What an optimal T2′ certificate looks like

Example 1: the radical cation of methaneselenol, in 6-31G

CH₄Se⁺, the radical cation of methaneselenol (SMILES C[SeH]). Its nuclei are fixed at these points, in Å:
C 0.011 1.503 0
Se −0.046 −0.412 0
H3 0.546 1.864 −0.882
H4 −1.005 1.894 0
H5 0.546 1.864 0.882
H6 1.399 −0.626 0
We keep 13 electrons in 29 localized ROHF/6-31G orbitals of the doublet, and freeze 30 core electrons. Filled in Hartree–Fock: 1 = σ(C–Se), 2 = σ(C–H3), 3 = σ(C–H4), 4 = σ(C–H5), 5 = sp(Se), 6 = σ(Se–H6). Half filled: 7 = pz(Se). Empty: 8 = σ*(C–Se), 9 = σ*(C–H3), 10 = σ*(C–H4), 11 = σ*(C–H5), 12 = σ*(Se–H6). Outer (empty, and beyond the valence shells): 13–16 = s, px, py, pz on C; 17–25 = s, px, py, pz, dxy, dyz, dz², dxz, dx²−y² on Se; 26 = s on H3; 27 = s on H4; 28 = s on H5; 29 = s on H6.

H is the Hamiltonian in these orbitals, defined by its integrals rounded to doubles, and E₀ is its lowest doublet energy, in this finite basis and not the continuum. Energies are in millihartree, measured from the Hartree–Fock energy, rounded to −2439.34229 hartree. Hartree–Fock means the solution that our iterations reach, which need not be the lowest. Bounds are proved, rounding errors included, and other numbers are only computed. The bounds are rounded outwards, and the windows between them come from the printed numbers. A solve can stop short of its optimum, usually by under 0.1 millihartree, so two solves of the same program can differ slightly.

A lower bound L comes from a semidefinite program that writes H − L as a sum of squares, plus terms that vanish at this electron number and spin. The P, Q and G conditions supply the squares O†O in which O is a sum of terms a_p a_q (P), of terms a†_p a†_q (Q), or of terms a†_p a_q and a constant (G). The T2′ condition supplies (C + u)†(C + u) + (C + v)(C + v)†, whose three-body parts cancel. Here C is a sum of cubic terms a†_p a_q a_r, and u and v are sums of single annihilators. We take the state with S_z = S, and use the terms of T2′ that change S_z by ½. The dual program minimizes the energy over one- and two-electron density matrices that give the vanishing terms a zero mean and no allowed square a negative one. No real state need have these relaxed density matrices. A square's mean is a quadratic form in its coefficients, so each condition says that this form's matrix has no negative eigenvalue. To write it, we normal-order the terms with respect to Hartree–Fock, and count distinct products of spin-orbital operators as orthonormal.

An upper bound comes from a trial state, for which we try two or more choices of orbitals and starting point, suggested by a rough solve with T2′, and keep the most promising. Apart from the bound, we compute the state's second-order perturbation correction, from a random sample of its terms if there are too many to sum. After the rough solve, each solve starts near the trial state's density matrices or from an earlier solution, so a relaxed value that hardly affects the lower bound can stay too close to the trial state's.

A selected-CI trial state of about 1.6 million determinants in localized orbitals gives E₀ ≤ −168.1, and second-order perturbation theory would lower its energy by 0.61. P, Q and G give E₀ ≥ −215.1, so the window between the bounds is 47.0 wide. Adding T2′ gives E₀ ≥ −169.9, a window of 1.8.

Where the energy is. The pair energy of two occupied orbitals is the mean of the terms of H that move an electron from each into the empty orbitals.
pair (a selection) | in the trial state | relaxed, with P, Q and G | relaxed, with T2′ too
1,1: σ(C–Se), σ(C–Se) | −13.4 | −16.6 | −13.5
1,3: σ(C–Se), σ(C–H4) | −7.3 | −9.2 | −7.4
1,5: σ(C–Se), sp(Se) | −4.0 | −5.5 | −4.1
2,4: σ(C–H3), σ(C–H5) | −6.9 | −8.9 | −7.0
3,3: σ(C–H4), σ(C–H4) | −18.0 | −22.7 | −18.2
3,4: σ(C–H4), σ(C–H5) | −7.0 | −9.0 | −7.2
4,4: σ(C–H5), σ(C–H5) | −17.2 | −21.5 | −17.3
5,5: sp(Se), sp(Se) | −6.2 | −9.4 | −6.3
6,6: σ(Se–H6), σ(Se–H6) | −18.0 | −20.1 | −18.1

Where the slack is. The certificate isn't unique, since a conserved quantity such as N̂ times an annihilator can be moved between C and u and v. We move all of those out of C, which makes its coefficients traceless. A block's weight is the sum of its squared coefficients, its rank counts its orthogonal squares that weigh over 1 millihartree, and its slack is the mean of its squares in the trial state. The slacks add up to the window, apart from rounding. With T2′, the ranks can depend on how many squares our solver starts with, and need not be what the optimum requires. With P, Q and G alone:
block | rank | weight | slack
same-spin P | 414 | 53000 | 4.16
opposite-spin P | 481 | 60000 | 6.85
same-spin Q | 2 | 54 | 0.12
opposite-spin Q | 18 | 1400 | 3.29
spin-conserving G | 254 | 49000 | 26.66
spin-flip G | 189 | 17000 | 5.89
With T2′:
block | rank | weight | slack
same-spin P | 159 | 11000 | 0.01
opposite-spin P | 168 | 19000 | 0.04
same-spin Q | 0 | under 1 | 0.00
opposite-spin Q | 2 | 160 | 0.03
spin-conserving G | 30 | 2000 | 0.14
spin-flip G | 23 | 240 | 0.00
T2′ | 66 | 68000 | 1.51

Dressed annihilators. The Hartree–Fock state is annihilated by a_s if s is empty and by a†_s if s is filled. So call a_s the leading term of s, in u if s is empty and in v if it is filled. Let Z be the Gram matrix of the T2′ squares' coefficients, and let W be its block on the leading terms. Column s of Z W⁻¹ defines a square τ_s with the coefficient 1 on the leading term of s and 0 on the other leading terms. Here W is nearly singular, so in forming the τ_s we don't count the leading term of 7↓. With no repulsion, W could be f − μ on the empty orbitals and μ − f on the filled ones, for the Fock matrix f and a Fermi level μ. The table compares them, for the valence orbitals and one outer orbital of each type. It then gives, in thousandths, the trial state's mean of the leading term's square alone (n_s or 1 − n_s, for one spin), its mean of τ_s, and the mean of τ_s at the relaxed density matrices of P, Q and G, where a negative value is a violation. We start the solver with each W_ss near |f_ss − μ|. We stop it once the bound has settled, so a W_ss that hardly affects the bound can still be well off its optimal value.
orbital (a selection) | f_ss | W_ss | leading term alone | τ_s | τ_s, relaxed
1↑ σ(C–Se) | −930 | 402 | 19.0 | 0.22 | −8.5
1↓ σ(C–Se) | −908 | 259 | 21.4 | 0.35 | −7.4
2↑ σ(C–H3) | −925 | 369 | 13.9 | 0.18 | −6.1
2↓ σ(C–H3) | −913 | 264 | 16.7 | 0.37 | −8.2
3↑ σ(C–H4) | −912 | 364 | 14.3 | 0.19 | −6.5
3↓ σ(C–H4) | −911 | 253 | 14.3 | 0.28 | −4.8
4↑ σ(C–H5) | −925 | 370 | 13.9 | 0.18 | −6.1
4↓ σ(C–H5) | −913 | 264 | 16.7 | 0.37 | −8.2
5↑ sp(Se) | −976 | 477 | 9.1 | 0.14 | −4.0
5↓ sp(Se) | −896 | 258 | 10.5 | 0.29 | −2.0
6↑ σ(Se–H6) | −948 | 443 | 16.7 | 0.10 | −4.2
6↓ σ(Se–H6) | −923 | 290 | 18.3 | 0.16 | −3.8
7↑ pz(Se) | −693 | 196 | 8.0 | 0.14 | −1.6
7↓ pz(Se) | −254 | 3 | 10.3 | – | –
8↑ σ*(C–Se) | 18 | 121 | 21.1 | 0.34 | −12.5
8↓ σ*(C–Se) | 35 | 259 | 20.2 | 0.20 | −9.3
9↑ σ*(C–H3) | 380 | 443 | 10.9 | 0.09 | −3.6
9↓ σ*(C–H3) | 385 | 573 | 10.6 | 0.07 | −3.0
10↑ σ*(C–H4) | 391 | 459 | 10.6 | 0.08 | −3.4
10↓ σ*(C–H4) | 391 | 581 | 10.6 | 0.07 | −3.2
11↑ σ*(C–H5) | 380 | 443 | 10.9 | 0.09 | −3.6
11↓ σ*(C–H5) | 385 | 573 | 10.6 | 0.07 | −3.0
12↑ σ*(Se–H6) | 35 | 162 | 19.0 | 0.19 | −6.0
12↓ σ*(Se–H6) | 53 | 304 | 17.8 | 0.11 | −4.4
13↑ outer s(C) | 1086 | 1153 | 0.9 | 0.02 | −0.3
14↑ outer px(C) | 544 | 657 | 2.7 | 0.05 | −1.4
17↑ outer s(Se) | 158 | 330 | 2.2 | 0.04 | −0.6
18↑ outer px(Se) | 179 | 360 | 1.7 | 0.03 | −0.2
21↑ outer dxy(Se) | 3718 | 3667 | 0.2 | 0.00 | −0.1
26↑ outer s(H3) | 696 | 779 | 1.2 | 0.02 | −0.1

Off the diagonal, for spin up:
orbitals (a selection) | f_st | W_st
5,6 (occupied) | −180 | 163
1,5 (occupied) | −173 | 147
3,4 (occupied) | −104 | 92
2,4 (occupied) | −102 | 93
10,27 (empty) | 385 | 315
9,26 (empty) | 382 | 311
12,29 (empty) | 281 | 224
13,25 (empty) | 192 | 182

Double excitations. If the state has the amplitude t on the excitation i↑ j↓ → a↑ b↓, then to first order τ_a needs the term −t a†_b↓ a_j↓ a_i↑ and τ_i the term t a†_j↓ a_b↓ a_a↑, in order to vanish on it. First-order perturbation theory with the diagonal of f gives t = −(ai|bj)/Δ, where Δ = f_aa + f_bb − f_ii − f_jj. The trial state's counterpart is ⟨a†_a↑ a†_b↓ a_j↓ a_i↑⟩.
i,j → a,b (a selection) | (ai|bj) | Δ | first-order t | trial state | coefficient in τ_a | in τ_i
1,1 → 8,8: σ(C–Se), σ(C–Se) → σ*(C–Se), σ*(C–Se) | 120 | 1891 | −0.063 | −0.090 | 0.098 | −0.089
1,2 → 8,7: σ(C–Se), σ(C–H3) → σ*(C–Se), pz(Se) | 20 | 1607 | −0.012 | −0.022 | 0.022 | −0.017
1,2 → 8,9: σ(C–Se), σ(C–H3) → σ*(C–Se), σ*(C–H3) | 45 | 2246 | −0.020 | −0.021 | 0.024 | −0.021
1,3 → 8,10: σ(C–Se), σ(C–H4) → σ*(C–Se), σ*(C–H4) | 45 | 2250 | −0.020 | −0.021 | 0.024 | −0.021
1,5 → 8,8: σ(C–Se), sp(Se) → σ*(C–Se), σ*(C–Se) | −13 | 1879 | 0.007 | 0.023 | −0.025 | 0.023
2,2 → 9,9: σ(C–H3), σ(C–H3) → σ*(C–H3), σ*(C–H3) | 153 | 2603 | −0.059 | −0.079 | 0.077 | −0.065
2,2 → 26,26: σ(C–H3), σ(C–H3) → outer s(H3), outer s(H3) | 68 | 3233 | −0.021 | −0.022 | 0.017 | −0.016
2,4 → 9,11: σ(C–H3), σ(C–H5) → σ*(C–H3), σ*(C–H5) | 40 | 2603 | −0.015 | −0.017 | 0.017 | −0.011
3,1 → 10,8: σ(C–H4), σ(C–Se) → σ*(C–H4), σ*(C–Se) | 45 | 2246 | −0.020 | −0.022 | 0.021 | −0.013
3,3 → 10,10: σ(C–H4), σ(C–H4) → σ*(C–H4), σ*(C–H4) | 156 | 2605 | −0.060 | −0.081 | 0.076 | −0.066
3,3 → 27,27: σ(C–H4), σ(C–H4) → outer s(H4), outer s(H4) | 68 | 3230 | −0.021 | −0.022 | 0.019 | −0.017
5,5 → 8,8: sp(Se), sp(Se) → σ*(C–Se), σ*(C–Se) | 37 | 1925 | −0.019 | −0.027 | 0.028 | −0.034
5,5 → 12,12: sp(Se), sp(Se) → σ*(Se–H6), σ*(Se–H6) | 43 | 1960 | −0.022 | −0.031 | 0.034 | −0.038
5,5 → 20,7: sp(Se), sp(Se) → outer pz(Se), pz(Se) | −26 | 1785 | 0.015 | 0.018 | −0.020 | 0.018
5,6 → 12,12: sp(Se), σ(Se–H6) → σ*(Se–H6), σ*(Se–H6) | −17 | 1987 | 0.009 | 0.029 | −0.029 | 0.031
6,5 → 12,12: σ(Se–H6), sp(Se) → σ*(Se–H6), σ*(Se–H6) | −17 | 1932 | 0.009 | 0.029 | −0.031 | 0.027
6,6 → 12,12: σ(Se–H6), σ(Se–H6) → σ*(Se–H6), σ*(Se–H6) | 135 | 1959 | −0.069 | −0.105 | 0.099 | −0.101
6,6 → 29,29: σ(Se–H6), σ(Se–H6) → outer s(H6), outer s(H6) | 65 | 3373 | −0.019 | −0.019 | 0.019 | −0.014
7,1 → 8,7: pz(Se), σ(C–Se) → σ*(C–Se), pz(Se) | −18 | 1365 | 0.013 | 0.033 | −0.032 | 0.032
7,6 → 12,7: pz(Se), σ(Se–H6) → σ*(Se–H6), pz(Se) | 19 | 1397 | −0.014 | −0.034 | 0.030 | −0.033

Other terms. These are the largest coefficients of a†_p↓ a_q↓ a_r↑ in some of the τ_s for spin up. Before each we give the integral (sr|pq), to which its product with a†_s contributes.

τ_3, led by σ(C–H4):
p,q,r | (sr|pq) | coefficient
27,10,27: outer s(H4), σ*(C–H4), outer s(H4) | −72 | 0.22
27,27,3: outer s(H4), outer s(H4), σ(C–H4) | 482 | −0.20
27,27,10: outer s(H4), outer s(H4), σ*(C–H4) | −115 | 0.20
10,10,3: σ*(C–H4), σ*(C–H4), σ(C–H4) | 634 | −0.19
27,10,10: outer s(H4), σ*(C–H4), σ*(C–H4) | −34 | 0.18
3,3,3: σ(C–H4), σ(C–H4), σ(C–H4) | 686 | −0.15
10,3,10: σ*(C–H4), σ(C–H4), σ*(C–H4) | 156 | −0.11
27,3,27: outer s(H4), σ(C–H4), outer s(H4) | 68 | −0.11

τ_7, led by pz(Se):
p,q,r | (sr|pq) | coefficient
27,7,27: outer s(H4), pz(Se), outer s(H4) | 0 | 0.12
23,23,7: outer dz²(Se), outer dz²(Se), pz(Se) | 537 | −0.12
15,7,15: outer py(C), pz(Se), outer py(C) | 2 | 0.12
3,7,3: σ(C–H4), pz(Se), σ(C–H4) | 1 | 0.12
24,24,7: outer dxz(Se), outer dxz(Se), pz(Se) | 529 | −0.12
10,7,10: σ*(C–H4), pz(Se), σ*(C–H4) | 1 | 0.11
22,22,7: outer dyz(Se), outer dyz(Se), pz(Se) | 529 | −0.11
26,7,26: outer s(H3), pz(Se), outer s(H3) | 3 | 0.11

τ_8, led by σ*(C–Se):
p,q,r | (sr|pq) | coefficient
1,8,1: σ(C–Se), σ*(C–Se), σ(C–Se) | 120 | 0.14
5,5,1: sp(Se), sp(Se), σ(C–Se) | −86 | −0.14
21,8,21: outer dxy(Se), σ*(C–Se), outer dxy(Se) | 20 | 0.14
23,23,1: outer dz²(Se), outer dz²(Se), σ(C–Se) | −123 | −0.13
5,8,5: sp(Se), σ*(C–Se), sp(Se) | 37 | 0.13
3,3,1: σ(C–H4), σ(C–H4), σ(C–Se) | 116 | 0.12
2,2,1: σ(C–H3), σ(C–H3), σ(C–Se) | 114 | 0.12
4,4,1: σ(C–H5), σ(C–H5), σ(C–Se) | 114 | 0.12

τ_12, led by σ*(Se–H6):
p,q,r | (sr|pq) | coefficient
12,12,12: σ*(Se–H6), σ*(Se–H6), σ*(Se–H6) | 503 | 0.18
6,6,12: σ(Se–H6), σ(Se–H6), σ*(Se–H6) | 511 | 0.18
29,29,12: outer s(H6), outer s(H6), σ*(Se–H6) | 462 | 0.16
29,29,6: outer s(H6), outer s(H6), σ(Se–H6) | −148 | −0.15
12,6,12: σ*(Se–H6), σ(Se–H6), σ*(Se–H6) | −80 | −0.12
18,12,12: outer px(Se), σ*(Se–H6), σ*(Se–H6) | −49 | −0.12
24,12,24: outer dxz(Se), σ*(Se–H6), outer dxz(Se) | 22 | 0.12
21,12,21: outer dxy(Se), σ*(Se–H6), outer dxy(Se) | 22 | 0.12

How the squares rebuild H. The term a†_s↑ a†_p↓ a_q↓ a_r↑ has the coefficient (sr|pq) in H. The T2′ squares supply it through products of a cubic term with a single operator from u or v, which can carry any of the four indices, and through products of two cubic terms. Up to rounding, the parts in each row add up to the integral.
integral (a selection) | value | single s | single r | single p | single q | two cubic terms | P | Q and G
(3,10|3,10) | 156 | 23 | 39 | 14 | 49 | 1 | 16 | 14
(3,27|10,27) | −72 | −12 | −19 | 1 | −25 | −1 | −14 | −1
(4,11|4,11) | 153 | 23 | 37 | 14 | 48 | 2 | 15 | 14
(5,7|5,7) | 80 | 44 | 2 | 28 | 1 | −1 | 0 | 6
(5,7|23,7) | 41 | 4 | 6 | 27 | 0 | 2 | 0 | 2
(6,29|12,29) | −74 | −12 | −24 | −1 | −25 | 0 | −12 | 0
(7,17|20,17) | 34 | 8 | 6 | 0 | 14 | 2 | 2 | 1
(10,27|10,27) | 88 | −4 | −20 | −4 | −15 | −3 | 134 | 0
(12,29|12,29) | 94 | 0 | 26 | 2 | 27 | 0 | 39 | 0

Example 2: AsF at 1.79 Å (triplet), in aug-cc-pVDZ

The definitions and methods carry over from above, with every symbol now referring to this example.

AsF, with its nuclei 1.79 Å apart along z. We keep 12 electrons in 44 localized ROHF/aug-cc-pVDZ orbitals of the triplet, and freeze 30 core electrons. Filled in Hartree–Fock: 1 = s(As), 2 = σ(As–F), 3 = sp(F), 4 = px(F), 5 = py(F). Half filled: 6 = px(As), 7 = py(As). Empty: 8 = σ*(As–F). Outer (empty, and beyond the valence shells): 9–26 = s, s′, px, py, pz, px′, py′, pz′, dxy, dyz, dz², dxz, dx²−y², dxy′, dyz′, dz²′, dxz′, dx²−y²′ on As; 27–44 = s, s′, px, py, pz, px′, py′, pz′, dxy, dyz, dz², dxz, dx²−y², dxy′, dyz′, dz²′, dxz′, dx²−y²′ on F.

H is the Hamiltonian in these orbitals, defined by its integrals rounded to doubles, and E₀ is its lowest triplet energy, in this finite basis and not the continuum. Energies are in millihartree, measured from the Hartree–Fock energy, rounded to −2333.62195 hartree.

A selected-CI trial state of about 2 million determinants in natural orbitals gives E₀ ≤ −307.4, and second-order perturbation theory would lower its energy by 2.7. P, Q and G give E₀ ≥ −377.1, so the window between the bounds is 69.7 wide. Adding T2′ gives E₀ ≥ −311.9, a window of 4.5.

Where the energy is.
pair (a selection) | in the trial state | relaxed, with P, Q and G | relaxed, with T2′ too
1,1: s(As), s(As) | −11.4 | −15.4 | −11.7
1,6: s(As), px(As) | −7.1 | −8.9 | −7.4
2,2: σ(As–F), σ(As–F) | −21.9 | −31.0 | −22.2
2,3: σ(As–F), sp(F) | −11.6 | −12.2 | −11.8
2,4: σ(As–F), px(F) | −27.2 | −30.6 | −27.6
3,3: sp(F), sp(F) | −14.7 | −24.4 | −15.0
3,5: sp(F), py(F) | −20.7 | −24.5 | −21.1
4,5: px(F), py(F) | −30.7 | −33.3 | −31.1
5,5: py(F), py(F) | −18.1 | −22.5 | −18.3
6,7: px(As), py(As) | −4.8 | −6.0 | −5.0

Where the slack is. With P, Q and G alone:
block | rank | weight | slack
same-spin P | 1287 | 120000 | 7.55
opposite-spin P | 1349 | 130000 | 16.00
same-spin Q | 3 | 62 | 0.20
opposite-spin Q | 15 | 1900 | 3.50
spin-conserving G | 397 | 86000 | 33.69
spin-flip G | 336 | 26000 | 8.64
With T2′:
block | rank | weight | slack
same-spin P | 630 | 26000 | 0.01
opposite-spin P | 557 | 34000 | 0.08
same-spin Q | 0 | under 1 | 0.00
opposite-spin Q | 1 | 63 | 0.01
spin-conserving G | 104 | 4100 | 0.34
spin-flip G | 110 | 2000 | 0.01
T2′ | 118 | 110000 | 3.92

Dressed annihilators. Here W is nearly singular, so in forming the τ_s we don't count the leading term of 8↑.
orbital (a selection) | f_ss | W_ss | leading term alone | τ_s | τ_s, relaxed
1↑ s(As) | −773 | 494 | 14.4 | 0.21 | −7.0
1↓ s(As) | −596 | 261 | 38.2 | 0.47 | −16.8
2↑ σ(As–F) | −1011 | 610 | 21.7 | 0.41 | −10.8
2↓ σ(As–F) | −1003 | 511 | 20.2 | 0.45 | −6.3
3↑ sp(F) | −1214 | 756 | 11.3 | 0.28 | −6.4
3↓ sp(F) | −1203 | 659 | 11.0 | 0.32 | −5.1
4↑ px(F) | −645 | 245 | 15.1 | 0.34 | −3.9
4↓ px(F) | −623 | 153 | 20.9 | 0.70 | −2.1
5↑ py(F) | −645 | 245 | 15.1 | 0.34 | −4.0
5↓ py(F) | −623 | 153 | 20.9 | 0.70 | −2.0
6↑ px(As) | −372 | 109 | 20.0 | 0.50 | 3.4
6↓ px(As) | 44 | 52 | 15.5 | 0.61 | −3.4
7↑ py(As) | −372 | 109 | 20.0 | 0.50 | 3.4
7↓ py(As) | 44 | 52 | 15.5 | 0.59 | −3.4
8↑ σ*(As–F) | 144 | 36 | 24.1 | – | –
8↓ σ*(As–F) | 186 | 167 | 21.6 | 0.36 | −7.8
9↑ outer s(As) | 481 | 401 | 1.9 | 0.14 | 0.0
11↑ outer px(As) | 230 | 214 | 2.6 | 0.09 | 0.0
17↑ outer dxy(As) | 453 | 372 | 10.7 | 0.12 | −2.1
27↑ outer s(F) | 1425 | 1202 | 3.9 | 0.06 | −0.5
29↑ outer px(F) | 719 | 566 | 7.1 | 0.09 | −1.0
35↑ outer dxy(F) | 2792 | 2483 | 2.5 | 0.04 | −0.9

Off the diagonal, for spin up:
orbitals (a selection) | f_st | W_st
2,3 (occupied) | −423 | 350
1,2 (occupied) | −143 | 113
5,7 (occupied) | −22 | 34
39,44 (empty) | −1728 | −1608
38,43 (empty) | −1682 | −1566
37,42 (empty) | −1590 | −1477
27,28 (empty) | −928 | −812

Double excitations.
i,j → a,b (a selection) | (ai|bj) | Δ | first-order t | trial state | coefficient in τ_a | in τ_i
1,1 → 8,8: s(As), s(As) → σ*(As–F), σ*(As–F) | 59 | 1699 | −0.035 | −0.053 | – | −0.057
1,1 → 8,19: s(As), s(As) → σ*(As–F), outer dz²(As) | −19 | 2285 | 0.008 | 0.019 | – | 0.016
1,1 → 12,7: s(As), s(As) → outer py(As), py(As) | −30 | 1643 | 0.018 | 0.021 | −0.029 | 0.019
1,1 → 21,21: s(As), s(As) → outer dx²−y²(As), outer dx²−y²(As) | 37 | 2400 | −0.015 | −0.020 | 0.023 | −0.014
1,2 → 8,8: s(As), σ(As–F) → σ*(As–F), σ*(As–F) | −11 | 2106 | 0.005 | 0.019 | – | 0.017
2,1 → 8,8: σ(As–F), s(As) → σ*(As–F), σ*(As–F) | −11 | 1937 | 0.006 | 0.020 | – | 0.019
2,2 → 8,8: σ(As–F), σ(As–F) → σ*(As–F), σ*(As–F) | 113 | 2344 | −0.048 | −0.058 | – | −0.068
2,5 → 8,7: σ(As–F), py(F) → σ*(As–F), py(As) | 37 | 1822 | −0.020 | −0.026 | – | −0.028
4,3 → 29,27: px(F), sp(F) → outer px(F), outer s(F) | 72 | 4004 | −0.018 | −0.017 | 0.019 | −0.015
4,4 → 29,6: px(F), px(F) → outer px(F), px(As) | 35 | 2031 | −0.017 | −0.018 | 0.018 | −0.018
4,4 → 39,39: px(F), px(F) → outer dx²−y²(F), outer dx²−y²(F) | 115 | 6859 | −0.017 | −0.018 | 0.019 | −0.019
5,2 → 30,8: py(F), σ(As–F) → outer py(F), σ*(As–F) | 75 | 2553 | −0.029 | −0.024 | 0.027 | −0.022
5,4 → 30,29: py(F), px(F) → outer py(F), outer px(F) | 83 | 2714 | −0.031 | −0.024 | 0.027 | −0.018
5,5 → 30,30: py(F), py(F) → outer py(F), outer py(F) | 104 | 2714 | −0.038 | −0.033 | 0.037 | −0.025
5,5 → 36,36: py(F), py(F) → outer dyz(F), outer dyz(F) | 113 | 6758 | −0.017 | −0.018 | 0.019 | −0.019
6,1 → 8,20: px(As), s(As) → σ*(As–F), outer dxz(As) | 22 | 1761 | −0.012 | −0.021 | – | −0.013
6,1 → 19,6: px(As), s(As) → outer dz²(As), px(As) | −33 | 1734 | 0.019 | 0.028 | −0.027 | 0.024
7,1 → 12,9: py(As), s(As) → outer py(As), outer s(As) | 29 | 1714 | −0.017 | −0.018 | 0.021 | −0.016
7,1 → 17,6: py(As), s(As) → outer dxy(As), px(As) | 63 | 1465 | −0.043 | −0.056 | 0.065 | −0.067
7,1 → 18,8: py(As), s(As) → outer dyz(As), σ*(As–F) | 51 | 1733 | −0.029 | −0.039 | 0.044 | −0.041

Other terms.

τ_1, led by s(As):
p,q,r | (sr|pq) | coefficient
1,6,6: s(As), px(As), px(As) | 89 | −0.09
1,7,7: s(As), py(As), py(As) | 89 | −0.09
1,1,8: s(As), s(As), σ*(As–F) | −20 | 0.08
6,21,6: px(As), outer dx²−y²(As), px(As) | 63 | −0.07
6,17,7: px(As), outer dxy(As), py(As) | 63 | −0.07
7,17,6: py(As), outer dxy(As), px(As) | 63 | −0.07
7,21,7: py(As), outer dx²−y²(As), py(As) | −63 | 0.07
8,19,8: σ*(As–F), outer dz²(As), σ*(As–F) | 53 | −0.06

τ_6, led by px(As):
p,q,r | (sr|pq) | coefficient
6,21,1: px(As), outer dx²−y²(As), s(As) | 63 | −0.18
7,17,1: py(As), outer dxy(As), s(As) | 63 | −0.18
7,1,17: py(As), s(As), outer dxy(As) | 63 | −0.18
6,1,21: px(As), s(As), outer dx²−y²(As) | 63 | −0.18
17,6,17: outer dxy(As), px(As), outer dxy(As) | 62 | −0.13
21,6,21: outer dx²−y²(As), px(As), outer dx²−y²(As) | 62 | −0.13
8,20,1: σ*(As–F), outer dxz(As), s(As) | 56 | −0.13
8,1,20: σ*(As–F), s(As), outer dxz(As) | 51 | −0.12

How the squares rebuild H.
integral (a selection) | value | single s | single r | single p | single q | two cubic terms | P | Q and G
(1,7|1,7) | 89 | 44 | 3 | 20 | 9 | 8 | 2 | 3
(1,7|21,7) | −63 | −13 | −20 | −9 | −4 | −13 | 0 | −3
(2,5|3,5) | 57 | 27 | 0 | 22 | −2 | 3 | 0 | 7
(3,5|3,5) | 127 | 47 | 9 | 44 | 6 | 6 | 1 | 15
(3,5|39,5) | −100 | −2 | −7 | −67 | −4 | −7 | 0 | −14
(4,29|32,29) | 76 | −6 | 11 | 5 | −6 | 60 | 1 | 11
(4,29|38,43) | 79 | 8 | 23 | 1 | 29 | 11 | 2 | 4
(5,36|5,36) | 113 | 5 | 44 | 3 | 45 | 2 | 6 | 9
(5,39|5,39) | 115 | 5 | 46 | 3 | 46 | 1 | 6 | 9
(31,34|31,34) | 112 | 2 | 13 | 3 | 12 | 37 | 44 | 1
(37,42|37,42) | 93 | −1 | 17 | −1 | 18 | −1 | 59 | 2